Density-matrix bounds for ammonia oxide (H₃NO) as the orbital space grows

The model geometry is C3v, with these bond lengths in Å: N–O 1.31; each N–H 1.05. Angle: H1–N–H2 103°. H(M) is the Coulomb Hamiltonian of 10 electrons in the 5 highest filled orbitals of restricted Hartree–Fock/cc-pVDZ and the first M − 5 of their MP2 natural virtual orbitals, with 4 inner orbitals (4 a′) kept full. This finite model is defined by its integrals in double precision, and its lower bounds say nothing about the continuum.

Orbitals (Cs labels; main atomic weights; outer means beyond the valence shells):
1 (a′): σ(N–H1); N 2p 61%, H1 1s 20%
2 (a″): σ(N–H2, N–H3); N 2p 61%, H2/H3 1s 30%
3 (a′): σ(N–O); O 2p 44%, N 2p 28%
4 (a′), 5 (a″): O 2p
6 (a′): σ*(N–O); O 2p 44%, N 2p 25%, non-valence 15%
7 (a′): σ*(N–H1); N 2p 29%, H1 1s 28%, non-valence 26%
8 (a″): σ*(N–H2, N–H3); H2/H3 1s 41%, N 2p 29%, non-valence 26%
9 (a′), 10 (a″), 11 (a′): outer

E(M) is its lowest singlet eigenvalue, in millihartree (mEh) from the Hartree–Fock determinant Φ, at −130.9464 hartree. How tight are the lower bounds at M = 6, 8, 10 and 11, and does a bound for one space hold in the next?

Energy bounds are rounded outwards (lower ones down, upper ones up), and the tabulated MP2, CCSD and CCSD(T) energies towards E. The gaps and percentages that follow come from the printed numbers, and are rounded up where marked ≤.

⟨H⟩ is linear in the one- and two-electron density matrices (the moments), so its minimum under conditions that every state obeys is a lower bound, here certified in interval arithmetic. The minimizing moments are called the optimum. With annihilators a, occupations n = a†a and their total N, ⟨B†B⟩ ≥ 0 for any linear combination B of monomials aa (D), a†a† (Q) or a†a (G). For aaa (T1) or a†aa (T2), the three-electron terms cancel in ⟨B†B + BB†⟩ ≥ 0. The moments are spin-invariant, and obey the sum rules ⟨X(N − 10)⟩ = ⟨XS_z⟩ = 0 for X = 1 or a†a.

The MP2 occupations of orbitals 6 to 11 are 0.023, 0.022, 0.022, 0.011, 0.011, 0.0073. Full CI gives the trial states Ψ, which are numerically exact.
M | determinants | totally symmetric singlet functions | distinct moments | E ≤
6 | C(6,5)² = 36 | 13 | 204 | −18.0804
8 | C(8,5)² = 3,136 | 606 | 583 | −69.9027
10 | C(10,5)² = 63,504 | 9,772 | 1,358 | −120.31
11 | C(11,5)² = 213,444 | 30,632 | 1,969 | −134.60

Lower bounds, each with its gap over the correlation energy −E(M) and its seconds (– was not run):
M | DQ | DQG | DQG+T1 | DQG+T1+T2
6 | −18.0805 (≤ 0.00056%, 0.08) | −18.0805 (≤ 0.00056%, 0.2) | −18.0805 (≤ 0.00056%, 0.3) | −18.0805 (≤ 0.00056%, 0.9)
8 | −357 (411%, 0.3) | −76.58 (9.6%, 0.6) | −73.62 (5.3%, 1.4) | −70.0713 (0.24%, 9.9)
10 | −995 (727%, 1.6) | −134.57 (12%, 2.7) | −125.81 (4.6%, 9.0) | –
11 | −1209 (798%, 4.9) | −152.65 (13%, 7.5) | −142.97 (6.2%, 19) | –
At M = 6 there are only two holes, for which Q is exact.

At M = 8 (moments are uncertified), the DQG optimum violates T1, for example on orbitals 1 [σ(N–H1)], 4 [O 2p], 6 [σ*(N–O)] and 7 [σ*(N–H1)]. Take B₁ = a₄↑a₁↓a₁↑, B₂ = a₆↓a₆↑a₄↑ and B₃ = a₇↓a₇↑a₄↑ (braces are anticommutators).
rounded mean of | Ψ | DQG
{B₁†, B₁} = n₁↑n₁↓n₄↑ + (1−n₁↑)(1−n₁↓)(1−n₄↑) = 1 − n₁↑ − n₁↓ − n₄↑ + n₁↑n₁↓ + n₁↑n₄↑ + n₁↓n₄↑ | 0.9887 | 0.9891
{B₂†, B₂} = n₄↑n₆↑n₆↓ + (1−n₄↑)(1−n₆↑)(1−n₆↓) | 0.0115 | 0.0120
{B₃†, B₃} = n₄↑n₇↑n₇↓ + (1−n₄↑)(1−n₇↑)(1−n₇↓) | 0.0020 | 0.0021
{B₁†, B₂} = [n₄↑ + (1−n₄↑)]a†₁↑a†₁↓a₆↓a₆↑ = a†₁↑a†₁↓a₆↓a₆↑ | −0.0066 | −0.0098
{B₁†, B₃} = [n₄↑ + (1−n₄↑)]a†₁↑a†₁↓a₇↓a₇↑ = a†₁↑a†₁↓a₇↓a₇↑ | −0.0351 | −0.0457
{B₂†, B₃} = [n₄↑ + (1−n₄↑)]a†₆↑a†₆↓a₇↓a₇↑ = a†₆↑a†₆↓a₇↓a₇↑ | 0.0022 | 0.0039
For B = B₁ − 4B₂ + 16B₃, the last column gives ⟨B†B + BB†⟩ = 0.9891 + 16×0.0120 + 256×0.0021 + 8×0.0098 − 32×0.0457 − 128×0.0039 = −0.1645, against 0.3327 in Ψ. Alone, this 3×3 block gives E ≥ −76.52, closing 0.9% of the gap.

At M = 8, the DQG optimum violates T2, for example on orbitals 3 [σ(N–O)], 4 [O 2p] and 7 [σ*(N–H1)]. Take B₁ = a†₄↓a₇↑a₃↓ and B₂ = a†₃↑a₇↑a₄↑.
rounded mean of | Ψ | DQG
{B₁†, B₁} = n₃↓(1−n₄↓)n₇↑ + (1−n₃↓)n₄↓(1−n₇↑) = n₄↓ − n₃↓n₄↓ + n₃↓n₇↑ − n₄↓n₇↑ | 0.0119 | 0.0130
{B₂†, B₂} = (1−n₃↑)n₄↑n₇↑ + n₃↑(1−n₄↑)(1−n₇↑) | 0.0010 | 0.0007
{B₁†, B₂} = [n₇↑ + (1−n₇↑)]a†₃↑a†₃↓a₄↓a₄↑ = a†₃↑a†₃↓a₄↓a₄↑ | 0.0021 | 0.0040
In the last column the cross term's size exceeds the Cauchy–Schwarz limit √(0.0130×0.0007) = 0.0030. For B = B₁ − 3B₂, ⟨B†B + BB†⟩ = 0.0130 + 9×0.0007 − 6×0.0040 = −0.0047, against 0.0083 in Ψ. Alone, this 2×2 block gains next to nothing.

At M = 10, the DQG optimum violates T1, for example on orbitals 3 [σ(N–O)], 4 [O 2p] and 6 [σ*(N–O)]. Take B₁ = a₆↑a₄↓a₄↑ and B₂ = a₆↑a₃↓a₃↑.
rounded mean of | Ψ | DQG
{B₁†, B₁} = n₄↑n₄↓n₆↑ + (1−n₄↑)(1−n₄↓)(1−n₆↑) = 1 − n₄↑ − n₄↓ − n₆↑ + n₄↑n₄↓ + n₄↑n₆↑ + n₄↓n₆↑ | 0.0137 | 0.0128
{B₂†, B₂} = n₃↑n₃↓n₆↑ + (1−n₃↑)(1−n₃↓)(1−n₆↑) | 0.0012 | 0.0000
{B₁†, B₂} = [n₆↑ + (1−n₆↑)]a†₄↑a†₄↓a₃↓a₃↑ = a†₄↑a†₄↓a₃↓a₃↑ | 0.0022 | 0.0041
In the last column B₂ has a mean square of about zero, which by Cauchy–Schwarz leaves no room for such a cross term. For B = B₁ − 2B₂, ⟨B†B + BB†⟩ = 0.0128 + 4×0.0000 − 4×0.0041 = −0.0036, against 0.0097 in Ψ. Alone, this 2×2 block gives E ≥ −134.44, closing 0.9% of the gap.

At M = 10, the DQG optimum violates T2, for example on orbitals 3 [σ(N–O)], 4 [O 2p], 6 [σ*(N–O)] and 7 [σ*(N–H1)]. Take B₁ = a†₆↓a₆↑a₄↑ and B₂ = a†₇↓a₆↑a₃↑.
rounded mean of | Ψ | DQG
{B₁†, B₁} = n₄↑n₆↑(1−n₆↓) + (1−n₄↑)(1−n₆↑)n₆↓ = n₆↓ + n₄↑n₆↑ − n₄↑n₆↓ − n₆↑n₆↓ | 0.0061 | 0.0057
{B₂†, B₂} = n₃↑n₆↑(1−n₇↓) + (1−n₃↑)(1−n₆↑)n₇↓ | 0.0012 | 0.0000
{B₁†, B₂} = −[n₆↑ + (1−n₆↑)]a†₄↑a†₇↓a₆↓a₃↑ = −a†₄↑a†₇↓a₆↓a₃↑ | 0.0009 | 0.0029
In the last column B₂ has a mean square of about zero, which by Cauchy–Schwarz leaves no room for such a cross term. For B = B₁ − 2B₂, ⟨B†B + BB†⟩ = 0.0057 + 4×0.0000 − 4×0.0029 = −0.0059, against 0.0073 in Ψ. Alone, this 2×2 block gives E ≥ −134.52, closing 0.4% of the gap.

The best bounds enclose the fall in E at each step. The last two columns name the first trial state that lies below the smaller space's lower bound.
step | at least | at most | undercuts DQG | undercuts DQ
6 → 8 | −18.0805 − (−69.9027) = 51.8222 | −18.0804 − (−70.0713) = 51.9909 | M = 8 | M = 8
8 → 10 | −70.0713 − (−120.31) = 50.2387 | −69.9027 − (−125.81) = 55.9073 | M = 10 | none here
10 → 11 | −125.81 − (−134.60) = 8.79 | −120.31 − (−142.97) = 22.66 | M = 11 | none here
So a bound does not carry over: the best one for M = 6, 8 or 10 is provably false in the next space.

Floating-point approximations, and the side of E(M) on which the bounds put them:
M | MP2 | CCSD | CCSD(T)
6 | −12.6 above | −18.0805 undecided | −18.0805 undecided
8 | −61.5 above | −68.68 above | −69.878 above
10 | −107.9 above | −119.36 above | −119.91 above
11 | −123.4 above | −133.24 above | −134.15 above
With all 34 virtual orbitals, MP2 gives −237.8.